A particle in a wavy disc with the harmonics 1, 2 and 6

A hard wall follows (1.25ρ cos t, ρ sin t), with ρ = 1 + 0.15 cos t − 0.1 cos 2t − 0.02 cos 6t. Bound the lowest eigenvalue λ of the continuum −∇² inside.

Bounds, including those on the sums u and v, are rounded outwards (lower ones down, upper ones up). Percentages come from the printed bounds.

The area is 1.2705625π, so Faber–Krahn gives λ ≥ 4.551. In polar coordinates, these two sums solve −∇²ψ = k²ψ exactly, for k = 2.11 and 2.16:

u = J₀(2.11r) + 0.33 J₁(2.11r) cos θ + 0.06 J₂(2.11r) cos 2θ + 0.1 J₃(2.11r) cos 3θ + 0.39 J₅(2.11r) cos 5θ − 5.5 J₆(2.11r) cos 6θ
v = J₀(2.16r) + 0.39 J₁(2.16r) cos θ + 0.02 J₂(2.16r) cos 2θ + 0.13 J₃(2.16r) cos 3θ − 0.12 J₄(2.16r) cos 4θ + 0.51 J₅(2.16r) cos 5θ − 5.2 J₆(2.16r) cos 6θ

Along the part of the wall that symmetry doesn't repeat, with each term rounded to three decimals and left out if that gives zero:

t | r, θ | u on the wall | v on the wall
0° | 1.287, 0.0° | −0.150 + 0.144 + 0.028 + 0.026 + 0.011 − 0.037 = 0.022 | −0.177 + 0.162 + 0.010 + 0.035 − 0.013 + 0.016 − 0.039 = −0.006
15° | 1.307, 12.1° | −0.167 + 0.137 + 0.026 + 0.021 + 0.006 − 0.012 = 0.011 | −0.194 + 0.153 + 0.009 + 0.029 − 0.009 + 0.008 − 0.013 = −0.017
30° | 1.312, 24.8° | −0.171 + 0.126 + 0.018 + 0.007 − 0.007 + 0.035 = 0.008 | −0.198 + 0.141 + 0.006 + 0.010 + 0.002 − 0.010 + 0.037 = −0.012
45° | 1.252, 38.7° | −0.116 + 0.118 + 0.006 − 0.011 − 0.009 + 0.019 = 0.007 | −0.144 + 0.134 + 0.002 − 0.015 + 0.010 − 0.014 + 0.021 = −0.006
60° | 1.180, 54.2° | −0.043 + 0.096 − 0.008 − 0.020 − 0.019 = 0.006 | −0.072 + 0.111 − 0.003 − 0.028 + 0.008 − 0.020 = −0.004
75° | 1.146, 71.5° | −0.007 + 0.054 − 0.021 − 0.017 + 0.007 − 0.007 = 0.009 | −0.037 + 0.062 − 0.007 − 0.023 − 0.002 + 0.010 − 0.008 = −0.005
90° | 1.120, 90.0° | 0.022 − 0.025 + 0.017 = 0.014 | −0.007 − 0.009 − 0.008 + 0.018 = −0.006
105° | 1.067, 108.5° | 0.082 − 0.057 − 0.019 + 0.014 − 0.005 − 0.005 = 0.010 | 0.053 − 0.067 − 0.007 + 0.019 − 0.002 − 0.007 − 0.005 = −0.016
120° | 1.020, 125.8° | 0.137 − 0.109 − 0.007 + 0.015 − 0.008 = 0.028 | 0.109 − 0.127 − 0.002 + 0.020 + 0.005 − 0.009 = −0.004
135° | 1.012, 141.3° | 0.147 − 0.145 + 0.005 + 0.007 + 0.004 + 0.006 = 0.024 | 0.118 − 0.170 + 0.002 + 0.009 + 0.005 + 0.005 + 0.006 = −0.025
150° | 1.002, 155.2° | 0.159 − 0.170 + 0.015 − 0.004 + 0.002 + 0.008 = 0.010 | 0.131 − 0.199 + 0.005 − 0.005 + 0.001 + 0.003 + 0.008 = −0.056
165° | 0.949, 167.9° | 0.223 − 0.186 + 0.019 − 0.010 − 0.001 − 0.002 = 0.043 | 0.195 − 0.219 + 0.007 − 0.014 − 0.003 − 0.002 − 0.002 = −0.038
180° | 0.912, 180.0° | 0.267 − 0.192 + 0.020 − 0.012 − 0.002 − 0.005 = 0.076 | 0.241 − 0.226 + 0.007 − 0.016 − 0.004 − 0.003 − 0.006 = −0.007

A fine grid with a bound on the second derivative proves u ≥ 0.0054 and v ≤ −0.0025 on the whole wall. As v(0) = 1, a nodal domain of v lies inside, so λ ≤ 2.16² = 4.6656. If u were negative somewhere inside, that nodal domain would have the level 2.11², and so by Faber–Krahn an area of at least 1.298π. The area 1.2705625π is too small. So u is positive, and by Barta λ ≥ 2.11² = 4.4521, which falls short of the first bound. Linear programs for the coefficients, which must leave a margin for the gaps in the grid, give:

highest order | lower | upper | gap/upper | time
0 | 3.33 | 6.95 | 52% | 0.2 s
1 | 4.23 | 4.92 | 14% | 0.3 s
2 | 4.36 | 4.91 | 11% | 0.4 s
4 | 4.38 | 4.75 | 7.8% | 0.6 s
7 | 4.50 | 4.64 | 3.0% | 0.9 s
11 | 4.551 | 4.587 | 0.78% | 1.2 s
17 | 4.563 | 4.576 | 0.28% | 1.7 s

The best lower bound, 4.563, beats Faber–Krahn by 0.26%.